Consistent marginals for the XX ladder

Each cell n ∈ ℤ has two spins ½, with Pauli matrices (Xₙ, Yₙ, Zₙ) and (X′ₙ, Y′ₙ, Z′ₙ), and

H = Σₙ [XₙXₙ₊₁ + YₙYₙ₊₁ + X′ₙX′ₙ₊₁ + Y′ₙY′ₙ₊₁ + 0.5 (XₙX′ₙ + YₙY′ₙ)].

Bound the ground-state energy per cell, e, by requiring a cluster's density matrix to look translation invariant.

Gaps and percentages come from the printed, rounded numbers, unless stated otherwise.

On the consecutive sites 1, 1′, 2, 2′, 3, 3′ (written 1…3′), sharing each term equally among its copies gives

K = (1/2) (X₁X₂ + X₂X₃ + Y₁Y₂ + Y₂Y₃ + X′₁X′₂ + X′₂X′₃ + Y′₁Y′₂ + Y′₂Y′₃) + (1/6) (X₁X′₁ + X₂X′₂ + X₃X′₃ + Y₁Y′₁ + Y₂Y′₂ + Y₃Y′₃),

whose translates add up to H. The sectors of K begin at −2.998 for even parity of the number of steps down from all spins up and −3.299 for odd. The lowest is a root of 27λ⁴ + 36λ³ − 210λ² − 112λ + 11. So e ≥ −3.299 (bounds are verified and rounded outwards). Averaged over translations, the true state has the same reduced density matrix (marginal) on sites 1…2′ and on 2…3′, and minimizing ⟨K⟩ under that condition raises the bound to −3.158. To see what matters, each row below requires one more operator to have the same mean on all its copies in the cluster. Each was picked for its gain and simplicity, from up to 13 tried at that step.

operator | copies' means in the previous optimal density matrix | e ≥ | part of the full gain so far | lost if only this row is dropped (from unrounded values)
XₙX′ₙ | −0.59, −0.39, −0.59 | −3.236 | 45% | 24%
YₙY′ₙ | −0.62, −0.45, −0.62 | −3.186 | 80% | 32%
ZₙZ′ₙ | −0.133, −0.210, −0.133 | −3.173 | 89% | 1%
ZₙZ′ₙXₙ₊₁X′ₙ₊₁ | 0.107, 0.141 | −3.168 | 93% | 4%
XₙX′ₙZₙ₊₁Z′ₙ₊₁ | 0.162, 0.102 | −3.161 | 98% | 3%
ZₙZ′ₙYₙ₊₁Y′ₙ₊₁ | 0.123, 0.156 | −3.160 | 99% | 0.9%

The multipliers of these conditions add terms that cancel between translates. Rounded, they give the certificate

K′ = 0.5 X₁X₂ + 0.5 X₂X₃ + 0.5 Y₁Y₂ + 0.5 Y₂Y₃ + 0.5 X′₁X′₂ + 0.5 X′₂X′₃ + 0.5 Y′₁Y′₂ + 0.5 Y′₂Y′₃ − 0.06 X₁X′₁ + 0.6 X₂X′₂ − 0.04 X₃X′₃ − 0.22 Y₁Y′₁ + 0.9 Y₂Y′₂ − 0.18 Y₃Y′₃ + 0.08 Z₂Z′₂ − 0.08 Z₃Z′₃ − 0.26 Z₁Z′₁X₂X′₂ + 0.26 Z₂Z′₂X₃X′₃ + 0.2 X₁X′₁Z₂Z′₂ − 0.2 X₂X′₂Z₃Z′₃ − 0.08 Z₁Z′₁Y₂Y′₂ + 0.08 Z₂Z′₂Y₃Y′₃.

The sectors of K′ begin at −3.158 for even parity and −3.1614 for odd. So e ≥ −3.162. The last row's −3.160 uses the multipliers before rounding, and the full −3.158 uses all the conditions, in separate certificates.

Matrix-product states of bond dimension χ give e ≤ −2.718 (χ = 2), −2.909 (χ = 4), −2.925 (χ = 8), −2.927 (χ = 16) and −2.928 (χ = 32). The best product state found has −2.500, so the correlation energy is about 0.428. The table's three lower bounds impose no condition, equal means for the terms of H, and equal marginals. The gap from the third to −2.928 is given relative to the correlation energy.

best cluster tried of each length | states | no condition | terms of H | marginals | gap | time
1…2′ | 16 | −4.124 | −4.124 | −4.124 | 279% | 0.3 s
1…3 | 32 | −3.569 | −3.565 | −3.559 | 147% | 0.02 s
1…3′ | 64 | −3.299 | −3.186 | −3.158 | 54% | 0.03 s
1…4 | 128 | −3.188 | −3.124 | −3.094 | 39% | 0.08 s
1…4′ | 256 | −3.225 | −3.097 | −3.094 | 39% | 0.6 s

Hence −3.094 ≤ e ≤ −2.928. The lower bound comes from the marginals on sites 1…4, by a separate certificate that is not printed. On sites 1…4′, operators outside H close 2% of the gap left at −3.097.

uncertified mean (a selection) | optimum on 6 spins | on 8 | trial state
XₙXₙ₊₁ | −0.655 | −0.661 | −0.653
YₙYₙ₊₁ | −0.655 | −0.661 | −0.564
X′ₙX′ₙ₊₁ | −0.655 | −0.661 | −0.653
Y′ₙY′ₙ₊₁ | −0.655 | −0.661 | −0.564
XₙX′ₙ | −0.536 | −0.450 | −0.545
YₙY′ₙ | −0.536 | −0.450 | −0.443
ZₙZ′ₙ | −0.190 | −0.124 | −0.129
ZₙZ′ₙXₙ₊₁X′ₙ₊₁ | 0.131 | 0.133 | 0.113

The optimum has entropy 0.11 bits on sites 1…3′ but 1.58 on 1…2′, a drop that no translation-invariant state can have. On 1…4′ the drop is 1.7 bits.

With coefficient g on O = YₙY′ₙ, equal marginals within sites 1…4 and freshly optimized trial states with χ ≤ 16 give:

g | e ≥ | e ≤ | product state | gap | ⟨O⟩ at the optimum | in the trial state
0.25 | −3.007 | −2.865 | −2.500 | 39% | −0.238 | −0.148
0.5 | −3.094 | −2.927 | −2.500 | 39% | −0.450 | −0.416
0.75 | −3.228 | −3.105 | −2.750 | 35% | −0.615 | −0.781
1 | −3.397 | −3.309 | −3.000 | 28% | −0.729 | −0.844
1.5 | −3.797 | −3.748 | −3.500 | 20% | −0.854 | −0.906